Is there a gap in a chain of 4 species with biased exchange?

Each site of an infinite chain has the states |0⟩, |1⟩, |2⟩, |3⟩, and H = Σhᵢ, where hᵢ acts on 2 consecutive sites as 3P₁ + P₂ + 2P₃, with orthogonal projectors on
P₁: |03⟩ − 3|30⟩
P₂: 2|12⟩ − 3|21⟩
P₃: |13⟩ − 4|31⟩
Bound Δ, the infimum of the positive spectrum over all finite defects and domain walls between zero-energy states.

All bounds are rounded outwards (lower ones down, upper ones up). The factor after “at least” comes from the printed bounds, and is rounded down.

The moves conserve the counts N(1), N(2) and N(3). Up to period 3, the repeating patterns on which no term acts are 0, 1, 2, 3, 01, 02, 23, 001, 002, 011, 022, 223 and 233.

Upper bounds. H maps a finite defect in such patterns only to other shapes and positions of it, and any positive level among these is at least Δ (z is the Bloch phase per step, tried at ±1). A search of hundreds of defects for low levels gave these examples:
- …000 3 000… only hops, in steps of 1. On it 10H = 30 − 9z − 9z⁻¹. At z = 1 this is 6/5.
- …111 3 111… only hops, in steps of 1. On it 17H = 34 − 8z − 8z⁻¹. At z = 1 this is 18/17.
- …111 2 111… only hops, in steps of 1. On it 13H = 13 − 6z − 6z⁻¹. At z = 1 this is 1/13.

On 3 sites, h₁+h₂ splits the strings on which it acts into connected classes:
003 030 300 (and 1 more with this spectrum): [[3,−9,0], [−9,30,−9], [0,−9,27]]/10, eigenvalues 0, 21/10, 39/10
012 021 (and 1 more with this spectrum): [[4,−6], [−6,9]]/13, eigenvalues 0, 1
013 031 301: [[20,−80,0], [−80,371,−153], [0,−153,459]]/170, characteristic polynomial x(85x² − 425x + 462), eigenvalues 0, 1.60, 3.40
032 302 (and 1 more with this spectrum): [[3,−9], [−9,27]]/10, eigenvalues 0, 3
103 130 310: [[51,−153,0], [−153,479,−80], [0,−80,320]]/170, characteristic polynomial x(85x² − 425x + 483), eigenvalues 0, 1.75, 3.25
112 121 211 (and 1 more with this spectrum): [[4,−6,0], [−6,13,−6], [0,−6,9]]/13, eigenvalues 0, 7/13, 19/13
113 131 311 (and 1 more with this spectrum): [[2,−8,0], [−8,34,−8], [0,−8,32]]/17, eigenvalues 0, 26/17, 42/17
123 213 231: [[68,−102,0], [−102,179,−104], [0,−104,416]]/221, characteristic polynomial x(221x² − 663x + 424), eigenvalues 0, 0.924, 2.08
132 312 321: [[26,−104,0], [−104,484,−102], [0,−102,153]]/221, characteristic polynomial x(221x² − 663x + 314), eigenvalues 0, 0.589, 2.41

Lower bounds. Let εₘ be the least nonzero level of m consecutive terms with open ends. Terms more than 1 apart commute, so their products are ≥ 0, and ‖h‖ ≤ 3. Squaring the block and adding its translates, as Knabe did, then gives Δ ≥ (mεₘ − 3)/(m − 1), which no length below makes positive. A semidefinite program also finds a γ for which H² − γH splits into positive m-term pieces and positive distant products, so Δ ≥ γ.
m | largest matrix | εₘ ≥ | in the class of | unknowns in the program | γ | seconds
2 | 3 | 7/13 | 112 | 3 | 0.0769230 | 0.05
3 | 6 | 0.3331 | 1322 | – | not run | 0.04
4 | 10 | 0.2345 | 13222 | – | not run | 0.1
5 | 20 | 0.1852 | 132222 | – | not run | 0.4
6 | 35 | 0.1565 | 1322222 | – | not run | 1

A short certificate, checked exactly, is M = {h₁,h₂} + ΣᵢΣ_P aᵢ(P) g(P) Pᵢ ≥ 0, where h = Σg(P) P:
projector | g | a₁, a₂ | g − Σa
P₁ | 3 | 3/2, 37/26 | 1/13
P₂ | 1 | 6/13, 6/13 | 1/13
P₃ | 2 | 3/2, 11/26 | 1/13
The anticommutators have total weight 1 at distance 1, as in H², and farther terms commute and have products ≥ 0. So the translates of M add up to at most H² − (1/13)H, and Δ ≥ 1/13. On each class of connected states on which a term acts, M is
003 030 300 (and 1 more with this spectrum): [[555,−2016,1053], [−2016,7686,−4914], [1053,−4914,5265]]/1300, eigenvalues 0, 1.18, 9.21
012 021 (and 1 more with this spectrum): [[24,−36], [−36,54]]/169, eigenvalues 0, 6/13
013 031 301: eigenvalues 0, 0.0592, 6.42
032 302: [[9,−27], [−27,81]]/20, eigenvalues 0, 9/2
103 130 310: eigenvalues 0, 1.65, 6.25
112 121 211 (and 1 more with this spectrum): [[24,−60,36], [−60,150,−90], [36,−90,54]]/169, eigenvalues 0 (×2), 228/169
113 131 311 (and 1 more with this spectrum): [[187,−956,832], [−956,5319,−5980], [832,−5980,10608]]/3757, eigenvalues 0, 0.402, 3.89
123 213 231: [[408,−768,624], [−768,1529,−1508], [624,−1508,2288]]/2873, eigenvalues 0, 0.168, 1.30
132 312 321: [[507,−2444,624], [−2444,11848,−3108], [624,−3108,918]]/2873, eigenvalues 0, 0.0351, 4.58
203 230: [[111,−333], [−333,999]]/260, eigenvalues 0, 111/26

The certificate meets the last defect's level, so Δ = 1/13 exactly. The level ε₆ exceeds Δ by a factor of at least 2.0.